A two-dimensional donor at the focus of a hard half ellipse

Let r₁ and r₂ be the distances from z = −1 and z = 1 on the axis. An electron is kept to r₁ + r₂ < 3 and z > 0, with ψ = 0 on the boundary and H = −½∇² − 1/r₂, in effective atomic units. Enclose E, the lowest level that is even in y, in the continuum (y, z) plane.

Bounds are rounded outwards (lower ones down, upper ones up), as are the least and greatest ratios before they are added. Gaps come from the printed numbers.

Removing the wall gives E ≥ −2. The disc of radius 0.5 about the nucleus fits inside, so a local-energy bound in it gives E ≤ 3.908. The disc of radius 1.5 contains the cavity, so a local-energy bound in it gives E ≥ −1.893.

With ξ, η = (r₁ ± r₂)/2 and ψ = f(ξ)g(η), 2r₁r₂(H − ε)ψ/ψ = α(ξ) + β(η), where
  αf = (1 − ξ²)f″ − ξf′ − (2εξ² + 2ξ)f,
  βg = (η² − 1)g″ + ηg′ + (2εη² − 2η)g.
For positive f and g that vanish at the wall, min α + min β ≥ 0 proves E ≥ ε, and max α + max β ≤ 0 proves E ≤ ε, since (H − ε)ψ/ψ then has one sign (Barta). Put ξ = 1 + ½t in f and η = 1 − t in g, with derivatives in t from now on. When a quotient's numerator and denominator are expanded in t^j(1 − t)^(n − j), it is a weighted mean of the ratios of their coefficients.

At ε = −0.4:
  αf = −(4t + t²)f″ − (2 + t)f′ − (1.2 + 0.2t − 0.2t²)f, and a finite α needs f″(1) = −(3/5)f′(1),
  f = (1 − t)(82 − 27t + 6t² − t³) = 82 − 109t + 33t² − 7t³ + t⁴,
  α = (119.6 − 53t + 23.6t² + 10.6t³ + 1.4t⁴ − 0.2t⁵)/(82 − 27t + 6t² − t³),
  with ratios 119.6/82 ≈ 1.4585, 545/383 ≈ 1.4230, 1007.6/718 ≈ 1.4033, 959.4/675 ≈ 1.4213, 479.4/318 ≈ 1.5075, 102/60 ≈ 1.7000.
  βg = −(2t − t²)g″ − (1 − t)g′ − (2.8 − 3.6t + 0.8t²)g, and a finite β needs g″(1) = 0,
  g = (1 − t)(5 − 2t + t²) = 5 − 7t + 3t² − t³,
  β = (−7 + 5.6t − 5t² + 5.2t³ − 0.8t⁴)/(5 − 2t + t²),
  with ratios −7/5 ≈ −1.4000, −22.4/18 ≈ −1.2444, −30.2/25 ≈ −1.2080, −16/16 ≈ −1.0000, −2/4 ≈ −0.5000.
Since 1.403 − 1.400 > 0, E ≥ −0.4.

At ε = −0.1:
  αf = −(4t + t²)f″ − (2 + t)f′ − (1.8 + 0.8t − 0.05t²)f,
  f = (1 − t)(27 − 8t + t²) = 27 − 35t + 9t² − t³,
  α = (21.4 − 10.2t − 3.05t² − 1.2t³ + 0.05t⁴)/(27 − 8t + t²),
  with ratios 21.4/27 ≈ 0.793, 75.4/100 ≈ 0.754, 94.75/139 ≈ 0.682, 47.7/86 ≈ 0.555, 7/20 ≈ 0.350.
  βg = −(2t − t²)g″ − (1 − t)g′ − (2.2 − 2.4t + 0.2t²)g,
  g = (1 − t)(16 − 6t + 4t² − 2t³ + t⁴) = 16 − 22t + 10t² − 6t³ + 3t⁴ − t⁵,
  β = (−13.2 − 8.4t + 43.6t² − 52.8t³ + 17.2t⁴ + 2.8t⁵ − 0.2t⁶)/(16 − 6t + 4t² − 2t³ + t⁴),
  with ratios −13.2/16 ≈ −0.825, −87.6/90 ≈ −0.973, −196.4/214 ≈ −0.918, −226.4/274 ≈ −0.826, −161.6/199 ≈ −0.812, −68/78 ≈ −0.872, −11/13 ≈ −0.846.
Since 0.80 − 0.81 < 0, E ≤ −0.1.

Polynomials fitted to flatten α and β do better, and are checked exactly. Numerical solutions guide the fits and each ε. The ranges are taken at ε ≈ E, and gaps are relative to the free level's binding 2. Degree 2 gave no enclosure.
degree | range of α | range of β | lower | upper | relative gap | seconds
3 | 0.070 | 0.42 | −0.61 | 0.15 | 0.38 | 0.1
4 | 0.0015 | 0.12 | −0.34 | −0.14 | 0.10 | 0.2
6 | 3.3e-6 | 0.0047 | −0.2416 | −0.2348 | 0.0034 | 0.1
8 | 1.4e-8 | 1.7e-4 | −0.23841 | −0.23816 | 1.3e-4 | 0.1
11 | 2.6e-12 | 1.0e-6 | −0.2382917 | −0.2382901 | 8.0e-7 | 0.2
α and β approach the separation constants 1.080 and −1.080 (uncertified).

Varying the wall's ξ:
wall's ξ | lower | upper
1.35 | 1.3391 | 1.3392
1.5 | −0.2383 | −0.2382
1.7 | −1.1551 | −1.1550
1.9 | −1.5392 | −1.5391